Sharing out the kinetic energy in H₇⁶⁺ as a centred trigonal antiprism

Nucleus 1 (charge 1) is at (0,0,0); nuclei 2–4 (charge 1) are at height z = 1.5, 0.9 from the z axis, at azimuths 0°, 120° and 240°; nuclei 5–7 (charge 1) are at height z = −1.5, 0.9 from the z axis, at azimuths 60°, 180° and 300°. They are held fixed. An electron in ℝ³, at distances r₁, …, r₇ from them, has H = −½Δ − 1/r₁ − … − 1/r₇ in atomic units. How well do fragments of fewer than 7 nuclei bound its ground energy E from below?

Bounds are rounded outwards (lower ones down, upper ones up). Gaps, and the percentages of them closed, come from the printed bounds.

The point group D₃d makes the sites within {2–7} equivalent. The distances are
site | to 1 | to 2 | to 3 | to 4 | to 5 | to 6 | to 7
1 | 0 | 1.75 | 1.75 | 1.75 | 1.75 | 1.75 | 1.75
2 | 1.75 | 0 | 1.56 | 1.56 | 3.13 | 3.50 | 3.13

If H is an average of Hamiltonians with charges on fewer sites, E is at least the average of their ground energies, since H's ground state is a trial state for each of these fragments. If each fragment's weight is shared among its images under D₃d, it's enough to match the total charges 1 on {1} and 6 on {2–7}. Single atoms do best with charge 7 each and the weights 1/7 and 6/7, which gives E ≥ −24.5. For more sites, a search with linear programs picks weights, and charges in steps of 0.5. Beyond pairs it skips some sets of sites, favouring the most spread out. Pairs are certified in spheroidal coordinates, larger fragments by Birman–Schwinger.

With nearest-neighbour pairs:
−½Δ − 3.5/r₁ − 3.5/r₂ (sites 1.75 apart) ≥ −8.26, weight 2/7
−½Δ − 3.5/r₂ − 3.5/r₃ (sites 1.56 apart) ≥ −8.59, weight 5/7
The charges add up: (2/7)(3.5) = 1 on {1}; (2/7)(3.5) + (5/7)(7) = 6 on {2–7}. So E ≥ −(2/7)(8.26) − (5/7)(8.59) ≥ −8.50.

With all pairs:
−½Δ − 3.5/r₁ − 3.5/r₂ (sites 1.75 apart) ≥ −8.26, weight 2/7
−½Δ − 3.5/r₂ − 3.5/r₆ (sites 3.50 apart) ≥ −7.13, weight 5/7
The charges add up: (2/7)(3.5) = 1 on {1}; (2/7)(3.5) + (5/7)(7) = 6 on {2–7}. So E ≥ −(2/7)(8.26) − (5/7)(7.13) ≥ −7.46.

With triples:
−½Δ − 2/r₁ − 2.5/r₂ − 2.5/r₆ (sites 1.75, 1.75, 3.50 apart) ≥ −5.22, weight 1/2
−½Δ − 2/r₂ − 2/r₃ − 2.5/r₆ (sites 1.56, 3.50, 3.13 apart) ≥ −4.42, weight 1/4
−½Δ − 2.5/r₂ − 2.5/r₃ − 2.5/r₆ ≥ −5.84, weight 1/4
The charges add up: (1/2)(2) = 1 on {1}; (1/2)(5) + (1/4)(6.5) + (1/4)(7.5) = 6 on {2–7}. So E ≥ −(1/2)(5.22) − (1/4)(4.42) − (1/4)(5.84) ≥ −5.18.

With quadruples:
−½Δ − 1.5/r₁ − 1.5/r₂ − 1.5/r₃ − 2/r₆ (sites 1.75, 1.75, 1.75, 1.56, 3.50, 3.13 apart) ≥ −4.20, weight 2/3
−½Δ − 2/r₂ − 2/r₃ − 2/r₆ − 2/r₇ (sites 1.56, 3.50, 3.13, 3.13, 3.50, 1.56 apart) ≥ −4.86, weight 1/3
The charges add up: (2/3)(1.5) = 1 on {1}; (2/3)(5) + (1/3)(8) = 6 on {2–7}. So E ≥ −(2/3)(4.20) − (1/3)(4.86) ≥ −4.42.

All 7 nuclei together, with 17 Sturmian shells each, give −3.9474 ≤ E ≤ −3.9453 in 2.6 s. Gaps are measured from −3.9453.
fragments | site sets tried | lower | gap/(−E) | previous gap closed | added time
atoms | 2 | −24.5 | 521% | – | –
nearest-neighbour pairs | 2 | −8.50 | 115% | 78% | 0.1 s
all pairs | 4 | −7.46 | 89% | 23% | 0.1 s
triples | 5 | −5.18 | 31% | 65% | 8.5 s
quadruples | 6 | −4.42 | 12% | 62% | 15 s

By weight, the chosen pairs are 3.00 apart, against 2.34 over all 21 pairs. Searching again without one pair and its equivalents takes −7.46 to −8.87 for {1,2} and −7.54 for {2,6}. The pair bound lets each fragment choose its own state, with these uncertified moments:
state | ⟨−½Δ⟩ | ⟨1/r⟩ at 1 | ⟨1/r⟩ at 2–7
{1,2}, charges 3.5, 3.5 | 5.65 | 1.99 | 1.99
{2,6}, charges 3.5, 3.5 | 6.12 | – | 1.89
all 7 | 0.82 | 1.11 | 0.610
On average they pay 5.99 of kinetic energy for 13.5 of attraction, where the real state pays 0.82 for 4.8.

The nuclei repel by at least 10.05, so the −8.50 from nearest-neighbour pairs, unlike the atoms' bound, puts this geometry above −0.5, the energy of hydrogen and 6 distant bare nuclei.